Two-electron density-matrix bounds for quartet IrS at 3.6 Å, (13e, 9o)

The bond is stretched from 2.09 to 3.6 Å. H is the Coulomb Hamiltonian of 13 electrons in the 9 natural orbitals of a ⁴A₁ CASSCF/def2-SVP (core potential on Ir) solution, with 10 inner orbitals (6 a₁, 2 b₁, 2 b₂) kept full. This finite model is defined by its integrals in double precision, and its lower bounds say nothing about the continuum.

Orbitals (C2v labels; main atomic weights):
1 (a₁): Ir 5d
2 (b₁): S 3pπ
3 (a₁): Ir 5d
4 (b₂): Ir 5dπ
5 (a₁): σ; S 3p 58%, Ir 6s 42%
6 (b₁): Ir 5dπ
7 (a₂): Ir 5dδ
8 (b₂): S 3pπ
9 (a₁): σ*; Ir 6s 58%, S 3p 42%

The determinant Φ with occupations |222221110⟩ and unpaired spins up lies at −500.6960 hartree. E is H's lowest quartet eigenvalue, in millihartree (mEh) from there, and −E will be called the correlation energy. How closely does each positivity condition bound E, and what does it forbid?

Energy bounds are rounded outwards (lower ones down, upper ones up). The gaps and percentages that follow come from the printed numbers, and are rounded down where marked ≥.

⟨H⟩ is linear in the one- and two-electron density matrices (the moments), so its minimum under conditions that every state obeys is a lower bound, here certified in interval arithmetic. The minimizing moments are called the optimum. With annihilators a, occupations n = a†a and their total N, ⟨B†B⟩ ≥ 0 for any linear combination B of monomials aa (D), a†a† (Q) or a†a (G). For aaa (T1) or a†aa (T2), the three-electron terms cancel in ⟨B†B + BB†⟩ ≥ 0. With S_z = S = 3/2, the sum rules are ⟨X(N↑ − 8)⟩ = ⟨X(N↓ − 5)⟩ = ⟨XS₊⟩ = 0 for X = 1 or a†a. They fix 28 ↑↑, 40 ↑↓ and 10 ↓↓ electron pairs, and 0, 4 and 6 hole pairs. The 1,279 distinct moments fill blocks of these sizes.
operators | A₁ | A₂ | B₁ | B₂
D, Q, ΔS_z = 0 | 25 | 16 | 20 | 20
D, Q, ΔS_z = ±1 | 8 | 8 | 10 | 10
G, ΔS_z = 0 | 50 | 32 | 40 | 40
G, ΔS_z = ±1 | 25 | 16 | 20 | 20
T1, ΔS_z = ±1/2 | 80 | 80 | 82 | 82
T1, ΔS_z = ±3/2 | 16 | 24 | 22 | 22
T2, ΔS_z = ±1/2 | 276 | 249 | 264 | 264
T2, ΔS_z = ±3/2 | 80 | 80 | 82 | 82

H couples Φ by V = 47 mEh to a function with occupations |222211111⟩ that lies Δ = 147 above it, so those two alone reach about Δ/2 − √(V² + Δ²/4) = −14. Full CI (240 ⁴A₁ functions) gives a state Ψ with the leading weights |222221110⟩ 0.357, |222211111⟩ 0.348, |222201112⟩ 0.122, |221112211⟩ 0.070, |221122210⟩ 0.069, |221102212⟩ 0.024 and occupations 1.999, 1.994, 1.834, 1.832, 1.284, 1.170, 1.166, 1.003, 0.718. With such a weight, Φ may lie well above the Hartree–Fock determinant, which would make relative gaps look smaller. Another quartet lies only about 1.7 mEh higher, so an optimum may resemble a mixture of states more than Ψ. Ψ proves E ≤ −95.79 and is numerically exact, so a lower bound's gap to that is its own slack. Among cheaper upper bounds, CISD (73 functions) gives −87.7, CISDT (185 functions) gives −91.7 and CISDTQ (238 functions) gives −95.79, with excitations counted by orbital occupations.

In the ladder, Pauli caps each spin orbital at one electron. An eigenvalue is the least value of a condition's mean square over B with coefficients of norm 1, and the last column has those below −10⁻⁵ of the next two conditions, at each optimum.
conditions | E ≥ | gap | gap over −E | seconds | eigenvalues
D | −10338 | 10242.21 | 10692% | 1.1 | Q −5.5, G −37
D+Pauli | −8426 | 8330.21 | 8696% | 1.6 | Q −1.0, G −10
DQ | −846 | 750.21 | 783% | 1.9 | G −1.3, T1 −0.50
DG | −206.5 | 110.71 | 116% | 2.1 | Q −0.26, T1 −0.11
DQG | −110.04 | 14.25 | 15% | 2.5 | T1 −0.081, T2 −0.14
DQG+T1 | −109.04 | 13.25 | 14% | 5.4 | T2 −0.084
DQG+T2 | −103.07 | 7.28 | 7.6% | 37 | T1 −0.0071
DQG+T1+T2 | −103.06 | 7.27 | 7.6% | 42 | –

D alone lets orbital 7 [Ir 5dδ] hold 6.46 electrons, and Pauli closes 19% of the D gap.

The D+Pauli optimum violates Q, for example on orbital 7 [Ir 5dδ]. For B = a†₇↑a†₇↓, B†B = (1−n₇↑)(1−n₇↓) = 1 − n₇↑ − n₇↓ + n₇↑n₇↓ has the rounded mean 0.000 in Ψ, but −1.000 in that optimum. In all, Q closes 91% of the D+Pauli gap. Imposing this inequality alone gives E ≥ −8391, or 0.5% of the gain from Q.

The DQ optimum violates G, for example on orbitals 6 [Ir 5dπ] and 8 [S 3pπ]. For B = a†₆↓a₈↓, B†B = (1−n₆↓)n₈↓ = n₈↓ − n₆↓n₈↓ has the mean 0.186 in Ψ, but −0.863 in that optimum. In all, G closes 98% of the DQ gap. Imposing this inequality alone gains next to nothing. All of G on these 2 orbitals gains next to nothing.

The DG optimum violates Q, for example on orbital 2 [S 3pπ]. For B = a†₂↑a†₂↓, B†B = (1−n₂↑)(1−n₂↓) = 1 − n₂↑ − n₂↓ + n₂↑n₂↓ has the rounded mean 0.000 in Ψ, but −0.110 in that optimum. In all, Q closes 87% of the DG gap. Imposing this inequality alone gives E ≥ −197.3, or 9.5% of the gain from Q.

The DQG optimum violates T1, for example on orbitals 2 [S 3pπ], 3 [Ir 5d], 4, 6 [Ir 5dπ] and 7 [Ir 5dδ]. Take B₁ = a₄↓a₃↓a₂↓ and B₂ = a₇↓a₆↓a₂↓ (braces are anticommutators).
rounded mean of | Ψ | DQG
{B₁†, B₁} = n₂↓n₃↓n₄↓ + (1−n₂↓)(1−n₃↓)(1−n₄↓) = 1 − n₂↓ − n₃↓ − n₄↓ + n₂↓n₃↓ + n₂↓n₄↓ + n₃↓n₄↓ | 0.828 | 0.422
{B₂†, B₂} = n₂↓n₆↓n₇↓ + (1−n₂↓)(1−n₆↓)(1−n₇↓) | 0.165 | 0.034
{B₁†, B₂} = [n₂↓ + (1−n₂↓)]a†₃↓a†₄↓a₇↓a₆↓ = a†₃↓a†₄↓a₇↓a₆↓ | −0.296 | −0.174
In the last column the cross term's size exceeds the Cauchy–Schwarz limit √(0.422×0.034) = 0.120. For B = B₁ + 2B₂, ⟨B†B + BB†⟩ = 0.422 + 4×0.034 − 4×0.174 = −0.138, against 0.304 in Ψ. In all, T1 closes 7.0% of the DQG gap. Imposing this 2×2 block alone gains next to nothing. All of T1 on these 5 orbitals gains next to nothing.

The DQG optimum violates T2, for example on orbitals 2 [S 3pπ], 4, 6 [Ir 5dπ] and 8 [S 3pπ]. Take B₁ = a†₆↓a₈↑a₄↓, B₂ = a†₂↓a₈↑a₄↓ and B₃ = a†₆↓a₈↓a₈↑.
rounded mean of | Ψ | DQG
{B₁†, B₁} = n₄↓(1−n₆↓)n₈↑ + (1−n₄↓)n₆↓(1−n₈↑) = n₆↓ − n₄↓n₆↓ + n₄↓n₈↑ − n₆↓n₈↑ | 0.601 | 0.336
{B₂†, B₂} = (1−n₂↓)n₄↓n₈↑ + n₂↓(1−n₄↓)(1−n₈↑) | 0.038 | 0.129
{B₃†, B₃} = (1−n₆↓)n₈↑n₈↓ + n₆↓(1−n₈↑)(1−n₈↓) | 0.001 | 0.016
{B₁†, B₂} = −[n₄↓n₈↑ − (1−n₄↓)(1−n₈↑)]a†₂↓a₆↓ = (1 − n₄↓ − n₈↑)a†₂↓a₆↓ | 0.002 | 0.040
{B₁†, B₃} = −[(1−n₆↓)n₈↑ − n₆↓(1−n₈↑)]a†₄↓a₈↓ = (n₆↓ − n₈↑)a†₄↓a₈↓ | 0.003 | −0.097
{B₂†, B₃} = −[n₈↑ + (1−n₈↑)]a†₄↓a†₆↓a₈↓a₂↓ = −a†₄↓a†₆↓a₈↓a₂↓ | 0.000 | 0.060
For B = B₁ − B₂ + 2B₃, the last column gives ⟨B†B + BB†⟩ = 0.336 + 0.129 + 4×0.016 − 2×0.040 − 4×0.097 − 4×0.060 = −0.179, against 0.651 in Ψ. In all, T2 closes 49% of the DQG gap. Imposing this 3×3 block alone gives E ≥ −110.02, or 0.3% of the gain from T2. All of T2 on these 4 orbitals gives E ≥ −110.00, or 0.6% of that gain.

The DQG+T1 optimum violates T2, for example on orbitals 2 [S 3pπ], 3 [Ir 5d], 4, 6 [Ir 5dπ] and 7 [Ir 5dδ]. Take B₁ = a†₂↑a₇↓a₆↓ and B₂ = a†₂↑a₄↓a₃↓.
rounded mean of | Ψ | DQG+T1
{B₁†, B₁} = (1−n₂↑)n₆↓n₇↓ + n₂↑(1−n₆↓)(1−n₇↓) = n₂↑ − n₂↑n₆↓ − n₂↑n₇↓ + n₆↓n₇↓ | 0.673 | 0.423
{B₂†, B₂} = (1−n₂↑)n₃↓n₄↓ + n₂↑(1−n₃↓)(1−n₄↓) | 0.131 | 0.054
{B₁†, B₂} = [(1−n₂↑) + n₂↑]a†₆↓a†₇↓a₄↓a₃↓ = a†₆↓a†₇↓a₄↓a₃↓ | −0.296 | −0.186
In the last column the cross term's size exceeds the Cauchy–Schwarz limit √(0.423×0.054) = 0.151. For B = B₁ + 2B₂, ⟨B†B + BB†⟩ = 0.423 + 4×0.054 − 4×0.186 = −0.105, against 0.013 in Ψ. In all, T2 closes 45% of the DQG+T1 gap. Imposing this 2×2 block alone gains next to nothing. All of T2 on these 5 orbitals gives E ≥ −109.02, or 0.3% of the gain from T2.

The optima's moments, here and above, are uncertified. In this selection, n with no arrow counts both spins, and S is an orbital's spin.
rounded mean of | Ψ | DQG+T1+T2 | DQG+T1 | DQG | DQ
n₁ | 1.999 | 1.955 | 1.829 | 1.787 | 1.862
n₂ | 1.994 | 1.921 | 1.683 | 1.656 | 1.488
n₃ | 1.834 | 1.650 | 1.630 | 1.622 | 1.482
n₄ | 1.832 | 1.707 | 1.656 | 1.621 | 1.622
n₅ | 1.284 | 1.320 | 1.508 | 1.536 | 1.444
n₆ | 1.170 | 1.286 | 1.333 | 1.344 | 1.488
n₇ | 1.166 | 1.244 | 1.296 | 1.341 | 1.145
n₈ | 1.003 | 1.105 | 1.180 | 1.211 | 1.039
n₉ | 0.718 | 0.812 | 0.884 | 0.882 | 1.429
a†₉↑a†₉↓a₅↓a₅↑ | −0.250 | −0.223 | −0.203 | −0.202 | −0.128
a†₉↑a†₉↓a₃↓a₃↑ | −0.006 | −0.006 | −0.028 | −0.032 | 0.005
a†₉↑a†₉↓a₂↓a₂↑ | −0.005 | −0.010 | −0.011 | −0.010 | 0.002
S₆·S₇ | 0.207 | 0.140 | 0.121 | 0.107 | 0.000
S₅·S₉ | 0.105 | 0.086 | 0.040 | 0.029 | 0.024

So −103.06 ≤ E ≤ −95.79. CISD provably holds at least 87.7/110.04 ≥ 79.6% of the correlation energy by DQG, and 87.7/103.06 ≥ 85.0% by DQG+T1+T2.